Two-electron density-matrix bounds for the nitrite ion (NO₂⁻) with N–O1 at 1.5 Å, (8e, 7o)

The model geometry is C2v, with these bond lengths in Å: each N–O 1.25. Angle: O1–N–O2 117°. From there N–O1 is set to 1.5 Å, the pieces moving rigidly. H is the Coulomb Hamiltonian of 8 electrons in the 7 natural orbitals of a ¹A′ CASSCF/def2-SVP solution, with 8 inner orbitals (8 a′) kept full. This finite model is defined by its integrals in double precision, and its lower bounds say nothing about the continuum.

Orbitals (Cs labels; main atomic weights):
1 (a′): σ(N–O2); O2 2p 54%, N 2p 40%
2 (a″): π(N–O); N 2p 47%, O2 2p 33%
3 (a′): σ(N–O1); O1 2p 54%, N 2p 41%
4 (a″): nonbonding π; O1 2p 60%, O2 2p 39%
5 (a″): π*(N–O); N 2p 52%, O2 2p 27%
6 (a′): σ*(N–O1); O1 2p 40%, N 2p 37%
7 (a′): σ*(N–O2); N 2p 42%, O2 2p 31%

The determinant Φ with occupations |2222000⟩ lies at −203.8273 hartree. E is H's lowest singlet eigenvalue, in millihartree (mEh) from there, and −E will be called the correlation energy. How closely does each positivity condition bound E, and what does it forbid?

Energy bounds are rounded outwards (lower ones down, upper ones up). The gaps and percentages that follow come from the printed numbers, and are rounded down where marked ≥.

⟨H⟩ is linear in the one- and two-electron density matrices (the moments), so its minimum under conditions that every state obeys is a lower bound, here certified in interval arithmetic. The minimizing moments are called the optimum. With annihilators a, occupations n = a†a and their total N, ⟨B†B⟩ ≥ 0 for any linear combination B of monomials aa (D), a†a† (Q) or a†a (G). For aaa (T1) or a†aa (T2), the three-electron terms cancel in ⟨B†B + BB†⟩ ≥ 0. The moments are spin-invariant, and obey the sum rules ⟨X(N − 8)⟩ = ⟨XS_z⟩ = 0 for X = 1 or a†a. So the 8 electrons form 10 singlet and 18 triplet pairs, and the 6 holes 6 and 9. The 353 distinct moments fill blocks of these sizes.
operators | A′ | A″
D, Q, spin 0 | 16 | 12
D, Q, spin 1 | 9 | 12
G, spin 0 | 25 | 24
G, spin 1 | 25 | 24
T1, spin 1/2 | 56 | 56
T1, spin 3/2 | 16 | 19
T2, spin 1/2 | 172 | 171
T2, spin 3/2 | 72 | 75

H couples Φ by V = 150 mEh to a function with occupations |2220200⟩ that lies Δ = 682 above it, so those two alone reach about Δ/2 − √(V² + Δ²/4) = −32. Full CI (254 ¹A′ functions) gives a state Ψ with the leading weights |2222000⟩ 0.893, |2220200⟩ 0.025, |2202020⟩ 0.017, |2211110⟩ 0.016, |2112110⟩ 0.010, |2022200⟩ 0.0085 and occupations 1.969, 1.958, 1.929, 1.919, 0.122, 0.073, 0.030. Ψ proves E ≤ −170.53 and is numerically exact, so a lower bound's gap to that is its own slack. Among cheaper upper bounds, CISD (49 functions) gives −154.7, CISDT (131 functions) gives −162.8 and CISDTQ (218 functions) gives −170.29.

In the ladder, Pauli caps each spin orbital at one electron. An eigenvalue is the least value of a condition's mean square over B with coefficients of norm 1, and the last column has those below −10⁻⁵ of the next two conditions, at each optimum.
conditions | E ≥ | gap | gap over −E | seconds | eigenvalues
D | −5427 | 5256.47 | 3082% | 0.07 | Q −3.0, G −12
D+Pauli | −4587 | 4416.47 | 2590% | 0.09 | Q −1.0, G −6.0
DQ | −698 | 527.47 | 309% | 0.08 | G −0.83, T1 −0.28
DG | −200.0 | 29.47 | 17% | 0.1 | Q −0.082, T1 −0.073
DQG | −184.28 | 13.75 | 8.1% | 0.2 | T1 −0.010, T2 −0.014
DQG+T1 | −177.30 | 6.77 | 4.0% | 0.3 | T2 −0.0030
DQG+T2 | −172.74 | 2.21 | 1.3% | 1.8 | T1 −0.00001
DQG+T1+T2 | −172.74 | 2.21 | 1.3% | 1.9 | –

D alone lets orbital 1 [σ(N–O2)] hold 3.73 electrons, and Pauli closes 16% of the D gap.

The D+Pauli optimum violates Q, for example on orbital 4 [nonbonding π]. For B = a†₄↑a†₄↓, B†B = (1−n₄↑)(1−n₄↓) = 1 − n₄↑ − n₄↓ + n₄↑n₄↓ has the mean 0.028 in Ψ, but −0.986 in that optimum. In all, Q closes 88% of the D+Pauli gap. Imposing this inequality alone gives E ≥ −4561, or 0.7% of the gain from Q.

The DQ optimum violates G, for example on orbitals 3 [σ(N–O1)], 4 [nonbonding π], 5 [π*(N–O)] and 6 [σ*(N–O1)]. Take B₁ = a†₆↓a₃↓, B₂ = a†₅↑a₄↑, B₃ = a†₃↑a₆↑ and B₄ = a†₄↓a₅↓.
rounded mean of | Ψ | DQ
B₁†B₁ = n₃↓(1−n₆↓) = n₃↓ − n₃↓n₆↓ | 0.962 | 0.828
B₂†B₂ = n₄↑(1−n₅↑) = n₄↑ − n₄↑n₅↑ | 0.939 | 0.769
B₃†B₃ = (1−n₃↑)n₆↑ = n₆↑ − n₃↑n₆↑ | 0.034 | 0.134
B₄†B₄ = (1−n₄↓)n₅↓ = n₅↓ − n₄↓n₅↓ | 0.040 | 0.132
B₁†B₂ = a†₃↓a₆↓a†₅↑a₄↑ = −a†₃↓a†₅↑a₆↓a₄↑ | 0.015 | −0.005
B₁†B₃ = a†₃↓a₆↓a†₃↑a₆↑ = a†₃↑a†₃↓a₆↓a₆↑ | −0.131 | −0.301
B₁†B₄ = a†₃↓a₆↓a†₄↓a₅↓ = −a†₃↓a†₄↓a₆↓a₅↓ | −0.055 | −0.240
B₂†B₃ = a†₄↑a₅↑a†₃↑a₆↑ = −a†₃↑a†₄↑a₆↑a₅↑ | −0.055 | −0.240
B₂†B₄ = a†₄↑a₅↑a†₄↓a₅↓ = a†₄↑a†₄↓a₅↓a₅↑ | −0.154 | −0.292
B₃†B₄ = a†₆↑a₃↑a†₄↓a₅↓ = −a†₄↓a†₆↑a₅↓a₃↑ | 0.015 | −0.005
For B = B₁ + B₂ + 2B₃ + 2B₄, the last column gives ⟨B†B⟩ = 0.828 + 0.769 + 4×0.134 + 4×0.132 − 2×0.005 − 4×0.301 − 4×0.240 − 4×0.240 − 4×0.292 − 8×0.005 = −1.681, against 0.767 in Ψ. In all, G closes 97% of the DQ gap. Imposing this 4×4 block alone gives E ≥ −683, or 2.9% of the gain from G. All of G on these 4 orbitals gives E ≥ −655, or 8.4% of that gain.

The DG optimum violates Q, for example on orbitals 2 [π(N–O)], 4 [nonbonding π] and 5 [π*(N–O)]. Take B₁ = a†₅↑a†₅↓, B₂ = a†₄↑a†₄↓ and B₃ = a†₂↑a†₂↓.
rounded mean of | Ψ | DG
B₁†B₁ = (1−n₅↑)(1−n₅↓) = 1 − n₅↑ − n₅↓ + n₅↑n₅↓ | 0.919 | 0.890
B₂†B₂ = (1−n₄↑)(1−n₄↓) = 1 − n₄↑ − n₄↓ + n₄↑n₄↓ | 0.028 | 0.032
B₃†B₃ = (1−n₂↑)(1−n₂↓) = 1 − n₂↑ − n₂↓ + n₂↑n₂↓ | 0.010 | 0.021
B₁†B₂ = a₅↓a₅↑a†₄↑a†₄↓ = a†₄↑a†₄↓a₅↓a₅↑ | −0.154 | −0.199
B₁†B₃ = a₅↓a₅↑a†₂↑a†₂↓ = a†₂↑a†₂↓a₅↓a₅↑ | −0.091 | −0.154
B₂†B₃ = a₄↓a₄↑a†₂↑a†₂↓ = a†₂↑a†₂↓a₄↓a₄↑ | 0.015 | −0.020
For B = B₁ + 2B₂ + 2B₃, the last column gives ⟨B†B⟩ = 0.890 + 4×0.032 + 4×0.021 − 4×0.199 − 4×0.154 − 8×0.020 = −0.470, against 0.211 in Ψ. In all, Q closes 53% of the DG gap. Imposing this 3×3 block alone gives E ≥ −196.0, or 25% of the gain from Q. All of Q on these 3 orbitals gives E ≥ −192.1, or 50% of that gain.

The DQG optimum violates T1, for example on orbitals 2 [π(N–O)], 4 [nonbonding π], 5 [π*(N–O)] and 7 [σ*(N–O2)]. Take B₁ = a₇↑a₅↑a₄↑ and B₂ = a₇↑a₅↑a₂↑ (braces are anticommutators).
rounded mean of | Ψ | DQG
{B₁†, B₁} = n₄↑n₅↑n₇↑ + (1−n₄↑)(1−n₅↑)(1−n₇↑) = 1 − n₄↑ − n₅↑ − n₇↑ + n₄↑n₅↑ + n₄↑n₇↑ + n₅↑n₇↑ | 0.0024 | 0.0017
{B₂†, B₂} = n₂↑n₅↑n₇↑ + (1−n₂↑)(1−n₅↑)(1−n₇↑) | 0.0022 | −0.0003
{B₁†, B₂} = [n₅↑n₇↑ − (1−n₅↑)(1−n₇↑)]a†₄↑a₂↑ = −(1 − n₅↑ − n₇↑)a†₄↑a₂↑ | 0.0017 | 0.0024
The last column's −0.0003 for B₂ is already impossible, and the cross term makes it worse. For B = B₁ − B₂, ⟨B†B + BB†⟩ = 0.0017 − 0.0003 − 2×0.0024 = −0.0034, against 0.0012 in Ψ. In all, T1 closes 51% of the DQG gap. Imposing this 2×2 block alone gives E ≥ −184.06, or 3.2% of the gain from T1. All of T1 on these 4 orbitals gives E ≥ −183.82, or 6.6% of that gain.

The DQG optimum violates T2, for example on orbitals 3 [σ(N–O1)], 5 [π*(N–O)] and 6 [σ*(N–O1)]. Take B₁ = a†₅↓a₆↑a₃↓ and B₂ = a†₅↑a₆↑a₃↑.
rounded mean of | Ψ | DQG
{B₁†, B₁} = n₃↓(1−n₅↓)n₆↑ + (1−n₃↓)n₅↓(1−n₆↑) = n₅↓ − n₃↓n₅↓ + n₃↓n₆↑ − n₅↓n₆↑ | 0.0132 | 0.0065
{B₂†, B₂} = n₃↑(1−n₅↑)n₆↑ + (1−n₃↑)n₅↑(1−n₆↑) | 0.0032 | −0.0005
{B₁†, B₂} = −[n₆↑ + (1−n₆↑)]a†₃↓a†₅↑a₅↓a₃↑ = −a†₃↓a†₅↑a₅↓a₃↑ | −0.0030 | −0.0058
The last column's −0.0005 for B₂ is already impossible, and the cross term makes it worse. For B = B₁ + B₂, ⟨B†B + BB†⟩ = 0.0065 − 0.0005 − 2×0.0058 = −0.0056, against 0.0104 in Ψ. In all, T2 closes 84% of the DQG gap. Imposing this 2×2 block alone gives E ≥ −184.13, or 1.3% of the gain from T2. All of T2 on these 3 orbitals gives E ≥ −183.99, or 2.5% of that gain.

The DQG+T1 optimum violates T2, for example on orbitals 2 [π(N–O)], 4 [nonbonding π], 5 [π*(N–O)], 6 [σ*(N–O1)] and 7 [σ*(N–O2)]. Take B₁ = a†₆↓a₆↑a₅↑, B₂ = a†₇↓a₇↑a₅↑, B₃ = a†₂↓a₅↑a₂↑ and B₄ = a†₄↓a₅↑a₄↑.
rounded mean of | Ψ | DQG+T1
{B₁†, B₁} = n₅↑n₆↑(1−n₆↓) + (1−n₅↑)(1−n₆↑)n₆↓ = n₆↓ + n₅↑n₆↑ − n₅↑n₆↓ − n₆↑n₆↓ | 0.01246 | 0.01400
{B₂†, B₂} = n₅↑n₇↑(1−n₇↓) + (1−n₅↑)(1−n₇↑)n₇↓ | 0.00626 | 0.00661
{B₃†, B₃} = n₂↑(1−n₂↓)n₅↑ + (1−n₂↑)n₂↓(1−n₅↑) | 0.00272 | 0.00258
{B₄†, B₄} = n₄↑(1−n₄↓)n₅↑ + (1−n₄↑)n₄↓(1−n₅↑) | 0.00195 | 0.00217
{B₁†, B₂} = [n₅↑ + (1−n₅↑)]a†₆↑a†₇↓a₇↑a₆↓ = a†₆↑a†₇↓a₇↑a₆↓ | −0.00098 | −0.00144
{B₁†, B₃} = −[n₅↑ + (1−n₅↑)]a†₂↓a†₆↑a₆↓a₂↑ = −a†₂↓a†₆↑a₆↓a₂↑ | −0.00159 | −0.00221
{B₁†, B₄} = −[n₅↑ + (1−n₅↑)]a†₄↓a†₆↑a₆↓a₄↑ = −a†₄↓a†₆↑a₆↓a₄↑ | −0.00148 | −0.00189
{B₂†, B₃} = −[n₅↑ + (1−n₅↑)]a†₂↓a†₇↑a₇↓a₂↑ = −a†₂↓a†₇↑a₇↓a₂↑ | −0.00108 | −0.00133
{B₂†, B₄} = −[n₅↑ + (1−n₅↑)]a†₄↓a†₇↑a₇↓a₄↑ = −a†₄↓a†₇↑a₇↓a₄↑ | −0.00043 | −0.00062
{B₃†, B₄} = [n₅↑ + (1−n₅↑)]a†₂↑a†₄↓a₄↑a₂↓ = a†₂↑a†₄↓a₄↑a₂↓ | −0.00145 | −0.00153
For B = B₁ + B₂ + 3B₃ + 3B₄, the last column gives ⟨B†B + BB†⟩ = 0.01400 + 0.00661 + 9×0.00258 + 9×0.00217 − 2×0.00144 − 6×0.00221 − 6×0.00189 − 6×0.00133 − 6×0.00062 − 18×0.00153 = −0.00336, against 0.00521 in Ψ. In all, T2 closes 67% of the DQG+T1 gap. Imposing this 4×4 block alone gains next to nothing. All of T2 on these 5 orbitals gives E ≥ −177.28, or 0.4% of the gain from T2.

The optima's moments, here and above, are uncertified. In this selection, n with no arrow counts both spins, and S is an orbital's spin.
rounded mean of | Ψ | DQG+T1+T2 | DQG+T1 | DQG | DQ
n₁ | 1.969 | 1.968 | 1.966 | 1.965 | 1.830
n₂ | 1.958 | 1.957 | 1.954 | 1.949 | 1.783
n₃ | 1.929 | 1.924 | 1.919 | 1.917 | 1.728
n₄ | 1.919 | 1.915 | 1.910 | 1.905 | 1.711
n₅ | 0.122 | 0.127 | 0.133 | 0.141 | 0.435
n₆ | 0.073 | 0.078 | 0.083 | 0.088 | 0.341
n₇ | 0.030 | 0.031 | 0.033 | 0.036 | 0.172
a†₅↑a†₅↓a₄↓a₄↑ | −0.154 | −0.155 | −0.162 | −0.166 | −0.292
a†₆↑a†₆↓a₃↓a₃↑ | −0.131 | −0.135 | −0.139 | −0.146 | −0.301
a†₅↑a†₅↓a₂↓a₂↑ | −0.091 | −0.091 | −0.099 | −0.108 | −0.259
S₃·S₆ | −0.021 | −0.021 | −0.024 | −0.022 | 0.001
S₄·S₅ | −0.015 | −0.017 | −0.017 | −0.015 | −0.011

So −172.74 ≤ E ≤ −170.53. CISD provably holds at least 154.7/184.28 ≥ 83.9% of the correlation energy by DQG, and 154.7/172.74 ≥ 89.5% by DQG+T1+T2.